Saturation field of competing exchange on a bond-depleted simple cubic lattice, J = (1, 0.4, −1)

Spins 1/2 sit on an infinite simple cubic lattice with 2/7 of its bonds removed. Its 3D cell has seven sites (A, B1 to B6), and B6(1,1,0) is B6 shifted by (1,1,0) cells. Each cell's 15 bonds form three symmetry classes:
class 1, J₁ = 1: B1–B6(1,1,0), B2–B3(−1,0,−1), B4–B5(0,1,1) (making dimers)
class 2, J₂ = 0.4: A–B1, A–B2(1,0,0), A–B3, A–B4(1,0,0), A–B5, A–B6(1,0,0) (making six-arm stars)
class 3, J₃ = −1: B1–B2, B1–B4, B2–B5, B3–B4, B3–B6, B5–B6 (making hexagons)
H = Σ J Sᵢ·Sⱼ − h Σ Sᶻᵢ counts each bond once, with ħ = 1. Bound h*, the least h at which the fully polarized state is a ground state.

Bounds are rounded outwards (lower ones down, upper ones up), and a tiny safety margin can shift even round values. Gaps and percentages come from the printed bounds.

Let p₁, p₂, p₃ average the singlet projector Π = 1/4 − S·S by class, and n average ν = 1/2 − Sᶻ. A cell's energy exceeds the polarized state's by −3p₁ − 2.4 p₂ + 6p₃ + 7hn. Since 0 ≤ Πᵢⱼ ≤ νᵢ + νⱼ, and the antiferromagnetic couplings sum to 2.4 at A and 1.4 at B1, h* ≤ 2.4.

Give a magnon, or one flipped spin, the amplitudes u = 8, −2, −3, −3, −3, −3, −2 on A, B1, B2, B3, B4, B5, B6, changing sign with each step along the third axis. A bond's Π is then (Δu)²/2, and by class Σ(Δu)² is 2 × 6² = 72, 2 × 10² + 4 × 11² = 684 and 4 × 1² = 4. So h* ≥ (72 + 0.4 × 684 − 4)/(2 × 108) = 427/270 > 1.581.

Each of these optimized states lies below the polarized one for h under its entry, by interval arithmetic.
state | h* ≥
one magnon, with Bloch phases (34°, 108°, 109°) per cell | 1.622
21 unentangled spins, repeated by (1,1,2) (1,0,0) (0,1,−1), with n = 0.05 | 1.508
two 14-site clusters, repeated by (2,0,0) (1,1,2) (0,1,0), with n = 0.06 | 1.498
one 16-site and one 12-site cluster joined by six 4-site gates, repeated by (2,0,0) (1,1,1) (1,−1,1), with n = 0.07 | 1.502
A search for compact bound states of two, three or four magnons found none that beats one magnon.

Spread the coefficients of −3p₁ − 2.4 p₂ + 6p₃ + 7hn over a cluster to make an operator W, perhaps with added terms whose weights cancel over equivalent places. If W ≥ 0, then summing its symmetry copies shows that no state lies below the polarized one, so h* ≤ h. Here are five of 50 clusters tried with tuned weights, each the best trade-off of bound and simplicity in its size range:
I, a class-1 bond with two of its six neighbours and two further sites: B1, B6(1,1,0), B2, B3(1,1,0), A(−1,0,0), A(1,1,0)
II, a hexagon with two of its twelve neighbours: A, B1, B2, A(−1,0,0), B6, B3, B2(1,0,1), B3(−1,0,−1)
III, a hexagon with four of its twelve neighbours: A, B1, B2, A(−1,0,0), B6, B3, B1(−1,−1,0), B6(1,1,0), B1(−1,0,0), B6(1,0,0)
IV, a class-1 bond with its six neighbours and four further sites: B1, B6(1,1,0), A, A(0,1,0), B2, B3(1,1,0), B4, B5(1,1,0), B5, B4(1,1,0), A(−1,0,0), A(1,1,0)
V, a class-3 hexagon with its eight neighbours: B1, B2, B5, B6, B3, B4, A, A(−1,0,0), B1(−1,−1,0), B2(1,0,1), B3(−1,0,−1), B4(0,−1,−1), B5(0,1,1), B6(1,1,0)
The table has the best h at which a search by Newton's method certified each, to 0.001, with the number of free weights in brackets.
cluster | sites | equal weights | tuned weights | added pair terms | added three-site terms | gap relative to 1.622 | seconds
I | 6 | 1.719 | 1.690 (1) | none free | none free | 4.2% | 0.9
II | 8 | 1.741 | 1.690 (3) | 1.690 (9) | 1.690 (17) | 4.2% | 1
III | 10 | 1.901 | 1.690 (5) | 1.690 (13) | 1.690 (22) | 4.2% | 2
IV | 12 | 3.169 | 1.690 (9) | 1.690 (27) | not run | 4.2% | 4
V | 14 | 1.839 | 1.690 (1) | none free | not run | 4.2% | 24

At h = 1.7, number the sites of I from 1 to 6 and share out these weights evenly:
Π, class 1, total −3: −3 over 1–2
Π, class 2, total −2.4: −2.4 over 3–5, 4–6
Π, class 3, total 6: 6 over 1–3, 2–4
ν, A sites, total 1.7: 1.7 over 5, 6
ν, B sites, total 10.2: 6 over 1, 2; 4.2 over 3, 4
With 1 to 6 flipped spins, W's lowest levels are 0.0076, 0.11, 0.89, 3.6, 6.8, 12. Interval Cholesky factorization proves W ≥ 0.0075 outside the polarized state, where it vanishes, so h* ≤ 1.7. The table's 1.690 comes from a separate certificate at that h, with the weights tuned to seven decimals.

The best upper bound is the table's entry for I with tuned weights, whose certificate isn't printed. So 1.622 ≤ h* ≤ 1.690. Cluster I closes 91% of the distance from 2.4 to 1.622. No state tried beats the single magnon's 1.622, but the bounds leave room for one.